Two-electron density-matrix bounds for sulfur tetrafluoride (SF₄), (6e, 6o)

The model geometry is C2v, with these bond lengths in Å: S–F1, S–F3 1.69; S–F2, S–F4 1.62. Angles: F1–S–F2 89°, F2–S–F4 100°. H is the Coulomb Hamiltonian of 6 electrons in the 6 natural orbitals of a ¹A₁ CASSCF/cc-pVDZ solution, with 23 inner orbitals (10 a₁, 2 a₂, 5 b₁, 6 b₂) kept full. This finite model is defined by its integrals in double precision, and its lower bounds say nothing about the continuum.

Orbitals (C2v labels; main atomic weights):
1 (a₁): σ*(S–F1, S–F3); F1/F3 2p 67%, S 3p 20%
2 (a₁): σ(S–F2, S–F4); F2/F4 2p 67%, S 3p 19%
3 (b₁): σ(S–F2, S–F4); F2/F4 2p 76%, S 3p 19%
4 (a₁): σ*(S–F2, S–F4); S 3p 36%, F2/F4 2p 28%, non-valence 11%
5 (b₁): σ*(S–F2, S–F4); S 3p 51%, F2/F4 2p 21%, non-valence 22%
6 (b₂): σ*(S–F1, S–F3); S 3p 59%, F1/F3 2p 26%

The determinant Φ with occupations |222000⟩ lies at −795.1469 hartree. E is H's lowest singlet eigenvalue, in millihartree (mEh) from there, and −E will be called the correlation energy. How closely does each positivity condition bound E, and what does it forbid?

Energy bounds are rounded outwards (lower ones down, upper ones up). The gaps and percentages that follow come from the printed numbers, and are rounded down where marked ≥.

⟨H⟩ is linear in the one- and two-electron density matrices (the moments), so its minimum under conditions that every state obeys is a lower bound, here certified in interval arithmetic. The minimizing moments are called the optimum. With annihilators a, occupations n = a†a and their total N, ⟨B†B⟩ ≥ 0 for any linear combination B of monomials aa (D), a†a† (Q) or a†a (G). For aaa (T1) or a†aa (T2), the three-electron terms cancel in ⟨B†B + BB†⟩ ≥ 0. The moments are spin-invariant, and obey the sum rules ⟨X(N − 6)⟩ = ⟨XS_z⟩ = 0 for X = 1 or a†a. So the 6 electrons form 6 singlet and 9 triplet pairs, as do the 6 holes. The 135 distinct moments fill blocks of these sizes.
operators | A₁ | A₂ | B₁ | B₂
D, Q, spin 0 | 10 | 2 | 6 | 3
D, Q, spin 1 | 4 | 2 | 6 | 3
G, spin 0 | 14 | 4 | 12 | 6
G, spin 1 | 14 | 4 | 12 | 6
T1, spin 1/2 | 23 | 12 | 22 | 13
T1, spin 3/2 | 4 | 6 | 6 | 4
T2, spin 1/2 | 72 | 36 | 68 | 40
T2, spin 3/2 | 27 | 18 | 28 | 17

H couples Φ by V = 207 mEh to a function with occupations |211110⟩ that lies Δ = 2177 above it, so those two alone reach about Δ/2 − √(V² + Δ²/4) = −20. Full CI (56 ¹A₁ functions) gives a state Ψ with the leading weights |222000⟩ 0.957, |211110⟩ 0.015, |022002⟩ 0.0097, |202200⟩ 0.0054, |220200⟩ 0.0049, |220020⟩ 0.0039 and occupations 1.978, 1.968, 1.967, 0.037, 0.028, 0.022. Ψ proves E ≤ −70.0459 and is numerically exact, so a lower bound's gap to that is its own slack. Among cheaper upper bounds, CISD (20 functions) gives −68.15, CISDT (36 functions) gives −68.24 and CISDTQ (52 functions) gives −70.0316.

In the ladder, Pauli caps each spin orbital at one electron. An eigenvalue is the least value of a condition's mean square over B with coefficients of norm 1, and the last column has those below −10⁻⁵ of the next two conditions, at each optimum.
conditions | E ≥ | gap | gap over −E | seconds | eigenvalues
D | −2466 | 2395.9541 | 3421% | 0.02 | Q −2.0, G −6.0
D+Pauli | −1306 | 1235.9541 | 1764% | 0.02 | Q −1.0, G −1.7
DQ | −111.9 | 41.8541 | 60% | 0.04 | G −0.18, T1 −0.061
DG | −71.172 | 1.1261 | 1.6% | 0.05 | Q −0.024, T1 −0.019
DQG | −70.701 | 0.6551 | 0.94% | 0.07 | T1 −0.0016, T2 −0.0022
DQG+T1 | −70.1448 | 0.0989 | 0.14% | 0.1 | T2 −0.00025
DQG+T2 | −70.0496 | 0.0037 | 0.0053% | 0.3 | –
DQG+T1+T2 | −70.0492 | 0.0033 | 0.0047% | 0.4 | –

D alone lets orbital 3 [σ(S–F2, S–F4)] hold 2.90 electrons, and Pauli closes 48% of the D gap.

The D+Pauli optimum violates Q, for example on orbital 1 [σ*(S–F1, S–F3)]. For B = a†₁↑a†₁↓, B†B = (1−n₁↑)(1−n₁↓) = 1 − n₁↑ − n₁↓ + n₁↑n₁↓ has the mean 0.010 in Ψ, but −0.790 in that optimum. In all, Q closes 97% of the D+Pauli gap. Imposing this inequality alone gives E ≥ −1232, or 6.2% of the gain from Q.

The DQ optimum violates G, for example on orbitals 1, 6 [σ*(S–F1, S–F3)]. Take B₁ = a†₆↓a₁↓ and B₂ = a†₁↑a₆↑.
rounded mean of | Ψ | DQ
B₁†B₁ = n₁↓(1−n₆↓) = n₁↓ − n₁↓n₆↓ | 0.988 | 0.953
B₂†B₂ = (1−n₁↑)n₆↑ = n₆↑ − n₁↑n₆↑ | 0.011 | −0.012
B₁†B₂ = a†₁↓a₆↓a†₁↑a₆↑ = a†₁↑a†₁↓a₆↓a₆↑ | −0.100 | −0.176
The last column's −0.012 for B₂ is already impossible, and the cross term makes it worse. For B = B₁ + 4B₂, ⟨B†B⟩ = 0.953 − 16×0.012 − 8×0.176 = −0.647, against 0.364 in Ψ. In all, G closes 98% of the DQ gap. Imposing this 2×2 block alone gives E ≥ −104.5, or 18% of the gain from G. All of G on these 2 orbitals gives E ≥ −94.9, or 41% of that gain.

The DG optimum violates Q, for example on orbitals 1 [σ*(S–F1, S–F3)], 2 [σ(S–F2, S–F4)] and 4 [σ*(S–F2, S–F4)]. Take B₁ = a†₄↑a†₄↓, B₂ = a†₁↑a†₁↓ and B₃ = a†₂↑a†₂↓.
rounded mean of | Ψ | DG
B₁†B₁ = (1−n₄↑)(1−n₄↓) = 1 − n₄↑ − n₄↓ + n₄↑n₄↓ | 0.974 | 0.975
B₂†B₂ = (1−n₁↑)(1−n₁↓) = 1 − n₁↑ − n₁↓ + n₁↑n₁↓ | 0.010 | 0.009
B₃†B₃ = (1−n₂↑)(1−n₂↓) = 1 − n₂↑ − n₂↓ + n₂↑n₂↓ | 0.008 | 0.004
B₁†B₂ = a₄↓a₄↑a†₁↑a†₁↓ = a†₁↑a†₁↓a₄↓a₄↑ | −0.007 | −0.031
B₁†B₃ = a₄↓a₄↑a†₂↑a†₂↓ = a†₂↑a†₂↓a₄↓a₄↑ | −0.074 | −0.083
B₂†B₃ = a₁↓a₁↑a†₂↑a†₂↓ = a†₂↑a†₂↓a₁↓a₁↑ | 0.001 | −0.009
For B = B₁ + 4B₂ + 6B₃, the last column gives ⟨B†B⟩ = 0.975 + 16×0.009 + 36×0.004 − 8×0.031 − 12×0.083 − 48×0.009 = −0.413, against 0.526 in Ψ. In all, Q closes 42% of the DG gap. Imposing this 3×3 block alone gives E ≥ −71.117, or 12% of the gain from Q. All of Q on these 3 orbitals gives E ≥ −71.067, or 22% of that gain.

The DQG optimum violates T1, for example on orbitals 3 [σ(S–F2, S–F4)] and 4, 5 [σ*(S–F2, S–F4)]. Take B₁ = a₄↓a₄↑a₃↑ and B₂ = a₅↓a₅↑a₃↑ (braces are anticommutators).
rounded mean of | Ψ | DQG
{B₁†, B₁} = n₃↑n₄↑n₄↓ + (1−n₃↑)(1−n₄↑)(1−n₄↓) = 1 − n₃↑ − n₄↑ − n₄↓ + n₃↑n₄↑ + n₃↑n₄↓ + n₄↑n₄↓ | 0.0097 | 0.0115
{B₂†, B₂} = n₃↑n₅↑n₅↓ + (1−n₃↑)(1−n₅↑)(1−n₅↓) | 0.0071 | 0.0054
{B₁†, B₂} = [n₃↑ + (1−n₃↑)]a†₄↑a†₄↓a₅↓a₅↑ = a†₄↑a†₄↓a₅↓a₅↑ | 0.0079 | 0.0088
In the last column the cross term's size exceeds the Cauchy–Schwarz limit √(0.0115×0.0054) = 0.0079. For B = 2B₁ − 3B₂, ⟨B†B + BB†⟩ = 4×0.0115 + 9×0.0054 − 12×0.0088 = −0.0110, against 0.0079 in Ψ. In all, T1 closes 85% of the DQG gap. Imposing this 2×2 block alone gives E ≥ −70.656, or 8.1% of the gain from T1. All of T1 on these 3 orbitals gives E ≥ −70.656, or 8.1% of that gain.

The DQG optimum violates T2, for example on orbitals 2, 3 [σ(S–F2, S–F4)] and 4, 5 [σ*(S–F2, S–F4)]. Take B₁ = a†₂↓a₄↓a₃↑ and B₂ = a†₃↓a₅↓a₃↑.
rounded mean of | Ψ | DQG
{B₁†, B₁} = (1−n₂↓)n₃↑n₄↓ + n₂↓(1−n₃↑)(1−n₄↓) = n₂↓ − n₂↓n₃↑ − n₂↓n₄↓ + n₃↑n₄↓ | 0.0096 | 0.0111
{B₂†, B₂} = n₃↑(1−n₃↓)n₅↓ + (1−n₃↑)n₃↓(1−n₅↓) | 0.0081 | 0.0060
{B₁†, B₂} = −[n₃↑ + (1−n₃↑)]a†₃↓a†₄↓a₅↓a₂↓ = −a†₃↓a†₄↓a₅↓a₂↓ | 0.0087 | 0.0090
In the last column the cross term's size exceeds the Cauchy–Schwarz limit √(0.0111×0.0060) = 0.0082. For B = 2B₁ − 3B₂, ⟨B†B + BB†⟩ = 4×0.0111 + 9×0.0060 − 12×0.0090 = −0.0096, against 0.0069 in Ψ. In all, T2 closes 99.4% of the DQG gap. Imposing this 2×2 block alone gives E ≥ −70.648, or 8.1% of the gain from T2. All of T2 on these 4 orbitals gives E ≥ −70.406, or 45% of that gain.

The DQG+T1 optimum violates T2, for example on orbitals 3 [σ(S–F2, S–F4)] and 6 [σ*(S–F1, S–F3)]. For B = a†₆↓a₆↑a₃↑, {B†, B} = n₃↑n₆↑(1−n₆↓) + (1−n₃↑)(1−n₆↑)n₆↓ = n₆↓ + n₃↑n₆↑ − n₃↑n₆↓ − n₆↑n₆↓ has the rounded mean 0.000000 in Ψ, but −0.000004 in that optimum. In all, T2 closes 97% of the DQG+T1 gap. Imposing this inequality alone gives E ≥ −70.1446, or 0.2% of the gain from T2. All of T2 on these 2 orbitals gives E ≥ −70.1446, or 0.2% of that gain.

The optima's moments, here and above, are uncertified. In this selection, n with no arrow counts both spins, and S is an orbital's spin.
rounded mean of | Ψ | DQG+T1+T2 | DQG+T1 | DQG | DQ
n₁ | 1.978 | 1.978 | 1.978 | 1.977 | 1.966
n₂ | 1.968 | 1.968 | 1.968 | 1.967 | 1.966
n₃ | 1.967 | 1.967 | 1.967 | 1.967 | 1.966
n₄ | 0.037 | 0.037 | 0.037 | 0.037 | 0.034
n₅ | 0.028 | 0.028 | 0.028 | 0.029 | 0.034
n₆ | 0.022 | 0.022 | 0.022 | 0.023 | 0.034
a†₆↑a†₆↓a₁↓a₁↑ | −0.100 | −0.100 | −0.100 | −0.099 | −0.176
a†₄↑a†₄↓a₂↓a₂↑ | −0.074 | −0.074 | −0.074 | −0.082 | −0.110
a†₄↑a†₄↓a₃↓a₃↑ | −0.070 | −0.070 | −0.070 | −0.067 | −0.070
S₄·S₅ | −0.011 | −0.011 | −0.011 | −0.010 | 0.001
S₂·S₃ | −0.011 | −0.011 | −0.011 | −0.009 | 0.000

So −70.0492 ≤ E ≤ −70.0459. CISD provably holds at least 68.15/70.701 ≥ 96.3% of the correlation energy by DQG, and 68.15/70.0492 ≥ 97.2% by DQG+T1+T2.